Consistent marginals for the ladder with Ising legs and Heisenberg rungs in a field

Each cell n ∈ ℤ has two spins ½, with Pauli matrices (Xₙ, Yₙ, Zₙ) and (X′ₙ, Y′ₙ, Z′ₙ), and

H = Σₙ [XₙXₙ₊₁ + X′ₙX′ₙ₊₁ − XₙX′ₙ − YₙY′ₙ − ZₙZ′ₙ − Zₙ − Z′ₙ].

Bound the ground-state energy per cell, e, by requiring a cluster's density matrix to look translation invariant.

Gaps and percentages come from the printed, rounded numbers, unless stated otherwise.

On the consecutive sites 1, 1′, 2, 2′, 3 (written 1…3), sharing each term equally among its copies gives

K = (1/2) (X₁X₂ + X₂X₃) + X′₁X′₂ − (1/2) (X₁X′₁ + X₂X′₂ + Y₁Y′₁ + Y₂Y′₂ + Z₁Z′₁ + Z₂Z′₂ + Z′₁ + Z′₂) − (1/3) (Z₁ + Z₂ + Z₃),

whose translates add up to H. The sectors of K begin at −3.62983 for even parity of the number of steps down from all spins up and −3.480 for odd. So e ≥ −3.6299 (bounds are verified and rounded outwards). Averaged over translations, the true state has the same reduced density matrix (marginal) on sites 1, 1′, 2 and on 2, 2′, 3, and minimizing ⟨K⟩ under that condition raises the bound to −3.6025. To see what matters, each row below requires one more operator to have the same mean on all its copies in the cluster. Each was picked for its gain and simplicity, from up to 13 tried at that step.

operator | copies' means in the previous optimal density matrix | e ≥ | part of the full gain so far | lost if only this row is dropped (from unrounded values)
Zₙ | 0.72, 0.62, 0.74 | −3.6133 | 61% | 23%
XₙX′ₙZₙ₊₁ | 0.278, 0.226 | −3.6114 | 68% | 27%
Z′ₙZₙ₊₁ | 0.533, 0.510 | −3.6094 | 75% | 2%
YₙYₙ₊₁ | 0.264, 0.220 | −3.6078 | 81% | 16%
ZₙZ′ₙ | 0.510, 0.489 | −3.6069 | 84% | 17%
YₙY′ₙ | −0.055, −0.072 | −3.60581 | 88% | 12%
Y′ₙYₙ₊₁ | 0.119, 0.088 | −3.60321 | 97% | 10%

The multipliers of these conditions add terms that cancel between translates. Rounded, they give the certificate

K′ = 0.5 X₁X₂ + 0.5 X₂X₃ + X′₁X′₂ − 0.5 X₁X′₁ − 0.5 X₂X′₂ − 0.22 Y₁Y′₁ − 0.78 Y₂Y′₂ − 0.08 Z₁Z′₁ − 0.92 Z₂Z′₂ − 0.18 Z₁ − 0.92 Z₂ + 0.1 Z₃ − 0.5 Z′₁ − 0.5 Z′₂ + 0.44 X₁X′₁Z₂ − 0.44 X₂X′₂Z₃ + 0.16 Z′₁Z₂ − 0.16 Z′₂Z₃ + 0.1 Y₁Y₂ − 0.1 Y₂Y₃ + 0.18 Y′₁Y₂ − 0.18 Y′₂Y₃.

The sectors of K′ begin at −3.6035 for even parity and −3.594 for odd. So e ≥ −3.6035. The last row's −3.60321 uses the multipliers before rounding, and the full −3.6025 uses all the conditions, in separate certificates.

Matrix-product states of bond dimension χ give e ≤ −3.508 (χ = 2) and −3.520 (χ = 4 to 32). The best product state found has −3.5000, so the correlation energy is about 0.0200. The table's three lower bounds impose no condition, equal means for the terms of H, and equal marginals. The gap from the third to −3.520 is given relative to the correlation energy.

best cluster tried of each length | states | no condition | terms of H | marginals | gap | time
1…2′ | 16 | −3.671 | −3.671 | −3.671 | 755% | 0.4 s
1…3 | 32 | −3.6299 | −3.609 | −3.6025 | 413% | 0.04 s
1…3′ | 64 | −3.6055 | −3.562 | −3.562 | 210% | 0.04 s
1…4 | 128 | −3.591 | −3.549 | −3.545 | 125% | 0.1 s
1…4′ | 256 | −3.585 | −3.537 | −3.537 | 85% | 0.9 s

Hence −3.537 ≤ e ≤ −3.520. The lower bound comes from the marginals on sites 1…4′, by a separate certificate that is not printed. On sites 1…4′, operators outside H add nothing to the digits of −3.537.

uncertified mean (a selection) | optimum on 5 spins | on 8 | trial state
XₙXₙ₊₁ | −0.631 | −0.684 | −0.718
X′ₙX′ₙ₊₁ | −0.675 | −0.684 | −0.718
XₙX′ₙ | 0.558 | 0.640 | 0.691
YₙY′ₙ | −0.102 | −0.023 | −0.002
ZₙZ′ₙ | 0.510 | 0.373 | 0.306
Zₙ | 0.668 | 0.589 | 0.545
Z′ₙ | 0.664 | 0.589 | 0.545
XₙX′ₙZₙ₊₁ | 0.286 | 0.313 | 0.335

The optimum has entropy 0.01 bits on sites 1…3 but 0.91 on 1, 1′, 2, a drop that no translation-invariant state can have. On 1…4′ the drop is 0.96 bits.

With coefficient g on O = Zₙ + Z′ₙ, equal marginals within sites 1…4 and freshly optimized trial states with χ ≤ 16 give:

g | e ≥ | e ≤ | product state | gap | ⟨O⟩ at the optimum | in the trial state
−0.25 | −3.031325 | −3.031323 | −3.031250 | 2.7% | 0.251 | 0.251
−0.5 | −3.12648 | −3.12619 | −3.12500 | 24% | 0.514 | 0.510
−1 | −3.545 | −3.520 | −3.5000 | 125% | 1.205 | 1.090
−1.5 | −4.305 | −4.263 | −4.125 | 30% | 1.738 | 1.794
−2 | −5.217 | −5.195 | −5.000 | 11% | 1.883 | 1.907